A Delsarte–Yudin test of an eigenspace embedding of the Hoffman–Singleton graph as a ground state of 1/r⁴ on S²⁷

N = 50 classical particles lie on the unit sphere in ℝ²⁸, and r is the chord between two. The energy E sums 1/r⁴ over all 1225 pairs, and E₀ is its minimum. The candidate is the vertices of the Hoffman–Singleton graph, which is distance-regular with intersection array {7, 6; 1, 1}, projected on the eigenspace 2 of its adjacency matrix and normalized.

Bounds are rounded outwards (lower ones down, upper ones up). Unlike other decimals, differences from a bound (also as percentages) use its printed value.

A vertex has 7, 42 others at graph distances 1, 2. The eigenvalue equation for the inner products t_i at distance i reads 7t₁ = 2, 1 + 6t₂ = 2t₁, so they are 2/7, −1/14. Their squares sum to 25/14 over all vertices, which confirms the dimension 50/(25/14) = 28.

With t = x·y = 1 − r²/2, a pair has f(t) = 1/(2 − 2t)². The zonal polynomials of S²⁷ are P₁ = t, P₂ = (28t² − 1)/27, P₃ = (10t³ − t)/9, … Decimals are calculated from unrounded values, and then rounded.
t | partners n | f | P₂ | P₃
−1/14 | 42 | 49/225 | −2/63 | 31/4116
2/7 | 7 | 49/100 | 1/21 | −2/343
So E/N = ½ Σ n f = 3773/600. The candidate's structure factors S_k = 1 + Σ n P_k are S₁ = 0, S₂ = 0, S₃ = 125/98, so it's a 2-design. Any configuration's S_k are sums of squares, and for h = Σ c_k P_k,
2E/N = 50c₀ − h(1) + Σ n (f − h) + Σ_(k≥1) c_k S_k.
A bound needs h ≤ f and c₁, c₂, … ≥ 0.

Interpolating f at its own −1/14, −1/14, 2/7, 2/7 gives Newton coefficients 49/225, 1372/3375, 16807/16875, 33614/16875, and h = 343/1250 + (12691/18750) P₁ + (343/500) P₂ + (16807/9375) P₃. It proves E₀/N ≥ 5.145, and misses the candidate by (c₃S₃)/2 ≈ 1.14.

In an ideal 2-design, the 49 partners would have Σt = −1, Σt² = 11/14. Radau quadrature puts them at −1 and the root of 224t + 1, that is at −1, −0.0045, with weights 0.78, 48.22. Let h touch f nearby. The divided differences of f at −1, 0, 0 are
order 0: 1/16, 1/4, 1/4
order 1: 3/16, 1/2
order 2: 5/16
Newton's products expand as
t + 1 = 1 + P₁
(t + 1)t = 1/28 + P₁ + (27/28) P₂
So h = 117/448 + (1/2) P₁ + (135/448) P₂. The slack f − h = (1/16)(t + 1)t²(7 − 5t)/(1 − t)² is nonnegative on [−1, 1). Hence E₀/N ≥ (50c₀ − h(1))/2 = (50 × 117/448 − 17/16)/2, and
5.997 ≤ E₀/N ≤ 6.289.

These bounds differ by 0.292, which is 46% of the 0.636 saved over random positions. Of the slack, 13.7% comes from t = −1/14 and 86.3% from t = 2/7. The candidate is not a ground state: numerical descent reaches a verified E/N ≤ 6.014, which is below the candidate's E/N by 0.274, or 94% of the gap. So 5.997 ≤ E₀/N ≤ 6.014.

Lower degrees give 5.88 (degree 1, contacts at −0.02).